Temple's bound for He₂H₆⁹⁺ as a piece of the face-centred cubic lattice

Nuclei 1–8, of charges 1, 2, 1, 1, 1, 1, 1, 2, are fixed at (0,1,1), (0,2,0), (0,2,2), (1,0,1), (1,1,0), (1,1,2), (2,1,1) and (2,2,2), in units of 1.2/√2. An electron in ℝ³, at distances r₁, …, r₈ from them, has H = −½Δ − 1/r₁ − 2/r₂ − 1/r₃ − … − 1/r₇ − 2/r₈ in atomic units. We enclose its ground energy E from a trial function's mean ⟨H⟩ and variance σ².

Bounds are rounded outwards (lower ones down, upper ones up), and gaps come from the printed numbers. Each basis's ⟨H⟩ and Eckart's numerator are rounded up, and ρ and Eckart's denominator down.

The point group Cs makes the sites within {1,6}, {2,8} and {5,7} equivalent. The distances, which the sums use unrounded, are
site | to 1 | to 2 | to 3 | to 4 | to 5 | to 6 | to 7 | to 8 | others' charge/distance, summed | ⟨H⟩ in its 1s orbital
1 | 0 | 1.2 | 1.2 | 1.2 | 1.2 | 1.2 | 1.70 | 2.08 | 6.55 | −5.95
2 | 1.2 | 0 | 1.70 | 2.08 | 1.2 | 2.08 | 2.08 | 2.4 | 4.53 | −6.48
3 | 1.2 | 1.70 | 0 | 2.08 | 2.08 | 1.2 | 2.08 | 1.70 | 5.47 | −5.35
4 | 1.2 | 2.08 | 2.08 | 0 | 1.2 | 1.2 | 1.2 | 2.08 | 5.74 | −5.46
5 | 1.2 | 1.2 | 2.08 | 1.2 | 0 | 1.70 | 1.2 | 2.08 | 6.20 | −5.74

The ground state has no node, so the group leaves it unchanged, and all trial functions below are invariant too. If ρ is at most the next level of that symmetry, then ⟨(H−E)(H−ρ)⟩ ≥ 0, so E ≥ ⟨H⟩ − σ²/(ρ − ⟨H⟩) once ⟨H⟩ < ρ. Birman–Schwinger with N Sturmian shells on each of the 8 sites and a bounded tail certifies these floors under the first three such levels:
N | lowest | second | third | time
2 | −11.0 | −8.78 | −8.22 | 30 ms
4 | −7.77 | −6.61 | −5.94 | 50 ms
6 | −7.62 | −6.14 | −5.83 | 0.2 s
8 | −7.60 | −6.07 | −5.82 | 1.3 s
9 | −7.588 | −6.047 | −5.811 | 3.7 s
So take ρ = −6.05.

As a first trial function u, add up
2e^(−0.3rᵢ²) + 10e^(−2.5rᵢ²) for i = 1,6;
8e^(−2.5rᵢ²) for i = 2,8;
−e^(−0.3r₃²) + 3e^(−2.5r₃²);
−2e^(−0.3r₄²) + 5e^(−2.5r₄²);
e^(−0.3rᵢ²) + 7e^(−2.5rᵢ²) for i = 5,7.
With T = −½Δ and V = T − H, normalized u has ⟨T⟩ = 1.24, ⟨V⟩ = 8.47, ‖Tu‖² = 5.20, 2⟨Tu,Vu⟩ = 26.78 and ⟨V²⟩ = 77.43. So ⟨H⟩ is in [−7.23, −7.22] and σ² = ‖Hu‖² − ⟨H⟩² ≈ 5.20 − 26.78 + 77.43 − 52.22, from unrounded integrals, is at most 3.63, which gives E ≥ −7.23 − 3.63/1.17 ≥ −10.4.

Now give each site Gaussians with exponents 0.06×2.5ʲ, j = 0–31 for s, 1–10 for p, 1–6 for d and 2–4 for f, and keep their combinations of that symmetry; the interval integrals take 34 s. Temple uses the Ritz vector, and Lehmann's bound is Temple's maximized over the basis, which grows in j or in angular momentum, whichever gives the smaller σ². The split is the percentage of σ² within 0.08 of a site, from 0.08 to 0.8, and beyond 0.8 (uncertified).
basis | size | ⟨H⟩ | σ² ≤ | split | Temple | Lehmann | its gap/(−E)
s, j≤3 | 20 | −7.319 | 2.64 | 31/52/17 | −9.40 | −9.10 | 24%
sp, j≤3 | 59 | −7.475 | 1.93 | 41/52/7 | −8.83 | −8.55 | 14%
sp, j≤6 | 113 | −7.570 | 1.25 | 86/13/1 | −8.40 | −8.01 | 5.8%
sp, j≤10 | 185 | −7.574 | 0.278 | 89/6/5 | −7.76 | −7.69 | 1.5%
sp, j≤15 | 210 | −7.5741 | 0.0555 | 49/27/24 | −7.611 | −7.604 | 0.39%
spd, j≤15 | 336 | −7.5767 | 0.0270 | 97/2/1 | −7.595 | −7.590 | 0.18%
spd, j≤20 | 361 | −7.57679 | 0.00334 | 81/14/5 | −7.5790 | −7.5788 | 0.027%
spd, j≤25 | 386 | −7.576794 | 0.000945 | 32/50/18 | −7.57742 | −7.57733 | 0.0071%
spdf, j≤25 | 473 | −7.576816 | 0.000400 | 70/22/8 | −7.57708 | −7.57707 | 0.0034%
spdf, j≤31 | 503 | −7.5768160 | 0.000148 | 18/60/22 | −7.576913 | −7.576906 | 0.0012%
In the last row Temple's bound is 0.000148/1.53 ≈ 9.7×10⁻⁵ under ⟨H⟩, and beats the Sturmian floor −7.588.

Raising the top exponent from 55879 to 5.5×10⁶ divides σ² by 8.1 and lifts Temple's bound by 0.016, while the unrounded ⟨H⟩ moves by 2×10⁻⁸. A missing cusp costs variance in proportion to (charge × ψ)² at the site. The best ψ has |ψ| = 0.49 at {1,6}, |ψ| = 0.56 at {2,8}, |ψ| = 0.22 at {3}, |ψ| = 0.28 at {4} and |ψ| = 0.39 at {5,7}, which, counting every site, predicts shares of 14%, 73%, 2%, 2% and 9% (rounded to total 100%); within 0.08 of the sites, the row spd, j≤15 has 14%, 74%, 1%, 2% and 9%. In the row sp, j≤6, Lehmann's vector cuts Temple's error, measured from −7.5768160, 1.9-fold although only 88% of it is the wanted state; 11% is the last row's second Ritz state, at −6.01.

Leaving out some of the 503 functions moves the two unrounded bounds as follows:
left out | ⟨H⟩ rises by | Lehmann falls by
j>10 | 1.6×10⁻⁵ | 0.086
exponents up to 0.15 | 1.0×10⁻⁷ | 1.3×10⁻⁶
p | 0.0020 | 0.027
d | 0.00047 | 0.0044
f | 2.1×10⁻⁵ | 0.00026
those on {1,6} | 0.012 | 0.078
those on {2,8} | 0.040 | 0.024
those on {3} | 0.0011 | 0.014
those on {4} | 0.0014 | 0.0072
those on {5,7} | 0.0076 | 0.049

The second level's floor from N = 2, −8.78, is under E itself and can't serve as ρ. With ρ = −6.61 from N = 4, Temple's last gap would be 0.00015 in place of 9.7×10⁻⁵. Ignoring symmetry, ρ couldn't exceed the first excited level, about −6.696 (uncertified), which would widen the gap at least 1.7-fold. Lehmann's method with two levels under ρ = −5.82 gives E ≥ −7.576895. Its floor for the second level of this symmetry, with the second Ritz value, puts that level in [−6.01329, −6.01252], which is [1.56352, 1.56438] above E. By Eckart's inequality, at most (⟨H⟩ − E)/(ρ − E) ≤ 7.9×10⁻⁵/1.52 ≤ 5.2×10⁻⁵ of the last Ritz vector's squared norm lies outside the true state. Altogether −7.576895 ≤ E ≤ −7.576816.